Temple's inequality for a hindered plane rotor

(a) A plane rotor has H = −d²/dθ² + V with V = (1/20) cos θ + (1/5) cos 2θ, on 2π-periodic functions and in units of its rotational constant. E₀ is its lowest energy. Enclose E₀ from the mean and variance of H in simple states, with a proved bound on the next level.
(b) As in (a), with V = (1/10) cos θ + (1/5) cos 2θ.
(c) As in (a), with V = (1/2) cos θ + (1/5) cos 2θ.

Bounds are rounded outwards (lower ones down, upper ones up), ρ is rounded down, and energy variances are rounded up. Gaps and percentages come from the rounded numbers as printed.

(a) The ground state has no node, so work among states even in θ. With c = cos θ ∈ [−1, 1], V = 2c²/5 + c/20 − 1/5.

Let E₁ be the next level in this sector. Without V, level n is n². Since
  V + 129/640 = 2c²/5 + c/20 + 1/640 = (2/5)(c + 1/16)² ≥ 0
min–max gives E₁ ≥ 1 − 129/640 = 511/640.

If E₁ ≥ ρ, then (H − E₀)(H − ρ) ≥ 0, so a state of mean energy η < ρ and variance σ² gives Temple's bounds η − σ²/(ρ − η) ≤ E₀ ≤ η. Take ρ = 31/40.

For ψ = 1, (H + 1/5)ψ = 2c²/5 + c/20. Averaging over the normalized measure, ⟨cⁿ⁺²⟩/⟨cⁿ⟩ = (n + 1)/(n + 2) and odd moments vanish, so ⟨c²⟩ = 1/2 and ⟨c⁴⟩ = 3/8. Then
  (ψ, (H + 1/5)ψ) = ⟨2c²/5 + c/20⟩ = 1/5
  ‖(H + 1/5)ψ‖² = ⟨4c⁴/25 + c³/25 + c²/400⟩ = 3/50 + 1/800 = 49/800
so η = −1/5 + 1/5 = 0 and σ² = 49/800 − (1/5)² = 17/800. Thus E₀ ≥ −(17/800)/(31/40) = −17/620 > −0.0275.

So −0.0275 ≤ E₀ ≤ 0.0000, a gap of 14% of the zero-point energy (0.196). Numerically (uncertified) E₀ ≈ −0.00607. On the same scale the lower bound misses it by 11%, and the upper by 3.1%. With the numerical E₁ ≈ 1.100 for ρ, this state would give about −0.01932 (uncertified).

(b) With c = cos θ ∈ [−1, 1], V = 2c²/5 + c/10 − 1/5.

Without V, level n is n². Since
  V + 5/24 = 2c²/5 + c/10 + 1/120 = (2/5)(c + 1/8)² + 1/480 ≥ 0
min–max gives E₁ ≥ 1 − 5/24 = 19/24.

Take ρ = 23/30.

For ψ = 1, (H + 1/5)ψ = 2c²/5 + c/10. Averaging over the normalized measure, ⟨cⁿ⁺²⟩/⟨cⁿ⟩ = (n + 1)/(n + 2) and odd moments vanish, so ⟨c²⟩ = 1/2 and ⟨c⁴⟩ = 3/8. Then
  (ψ, (H + 1/5)ψ) = ⟨2c²/5 + c/10⟩ = 1/5
  ‖(H + 1/5)ψ‖² = ⟨4c⁴/25 + 2c³/25 + c²/100⟩ = 3/50 + 1/200 = 13/200
so η = −1/5 + 1/5 = 0 and σ² = 13/200 − (1/5)² = 1/40. Thus E₀ ≥ −(1/40)/(23/30) = −3/92 > −0.033.

So −0.033 ≤ E₀ ≤ 0.000, a gap of 17% of the zero-point energy (0.197). Numerically (uncertified) E₀ ≈ −0.0093. On the same scale the lower bound misses it by 12%, and the upper by 4.7%. With the numerical E₁ ≈ 1.102 for ρ, this state would give about −0.0227 (uncertified).

(c) With c = cos θ ∈ [−1, 1], V = 2c²/5 + c/2 − 1/5.

Without V, level n is n². Since
  V + 3/8 = 2c²/5 + c/2 + 7/40 = (2/5)(c + 5/8)² + 3/160 ≥ 0
min–max gives E₁ ≥ 1 − 3/8 = 5/8.

Take ρ = 5/8.

For ψ = 1 − c/2, Hψ = −c³/5 + 3c²/20 + c/10 − 1/5. Averaging over the normalized measure, ⟨cⁿ⁺²⟩/⟨cⁿ⟩ = (n + 1)/(n + 2) and odd moments vanish, so ⟨c²⟩ = 1/2, ⟨c⁴⟩ = 3/8 and ⟨c⁶⟩ = 5/16. Then
  ‖ψ‖² = ⟨c²/4 − c + 1⟩ = 1/8 + 1 = 9/8
  (ψ, Hψ) = ⟨c⁴/10 − 11c³/40 + c²/10 + c/5 − 1/5⟩ = 3/80 + 1/20 − 1/5 = −9/80
  ‖Hψ‖² = ⟨c⁶/25 − 3c⁵/50 − 7c⁴/400 + 11c³/100 − c²/20 − c/25 + 1/25⟩ = 1/80 − 21/3200 − 1/40 + 1/25 = 67/3200
so η = (−9/80)/(9/8) = −1/10 and σ² = (67/3200)/(9/8) − (1/10)² = 31/3600. Thus E₀ ≥ −1/10 − (31/3600)/(5/8 + 1/10) = −146/1305 > −0.11188.

For ψ = 1 − 3c/8 − c²/16, Hψ = −c⁴/40 − 29c³/160 − c²/40 + c/5 − 3/40. With ⟨c⁸⟩ = 35/128 as well,
  ‖ψ‖² = ⟨c⁴/256 + 3c³/64 + c²/64 − 3c/4 + 1⟩ = 3/2048 + 1/128 + 1 = 2067/2048
  (ψ, Hψ) = ⟨c⁶/640 + 53c⁵/2560 + 57c⁴/1280 − 59c³/320 − 61c²/640 + 73c/320 − 3/40⟩ = 1/2048 + 171/10240 − 61/1280 − 3/40 = −27/256
  ‖Hψ‖² = ⟨c⁸/1600 + 29c⁷/3200 + 873c⁶/25600 − 3c⁵/3200 − 109c⁴/1600 + 11c³/640 + 7c²/160 − 3c/100 + 9/1600⟩ = 7/40960 + 873/81920 − 327/12800 + 7/320 + 9/1600 = 1047/81920
so η = (−27/256)/(2067/2048) = −72/689 and σ² = (1047/81920)/(2067/2048) − (72/689)² < 0.00175. Thus E₀ ≥ −72/689 − 0.00175/(5/8 + 72/689) > −0.10690.

So −0.10690 ≤ E₀ ≤ −0.10449, a gap of 0.96% of the zero-point energy (0.251). Numerically (uncertified) E₀ ≈ −0.104999. On the same scale the lower bounds −0.11188 and −0.10690 miss it by 2.7% and 0.76%, and the upper bounds −0.10000 and −0.10449 by 2.0% and 0.20%. With the numerical E₁ ≈ 1.176 for ρ, the last state would give about −0.105866 (uncertified).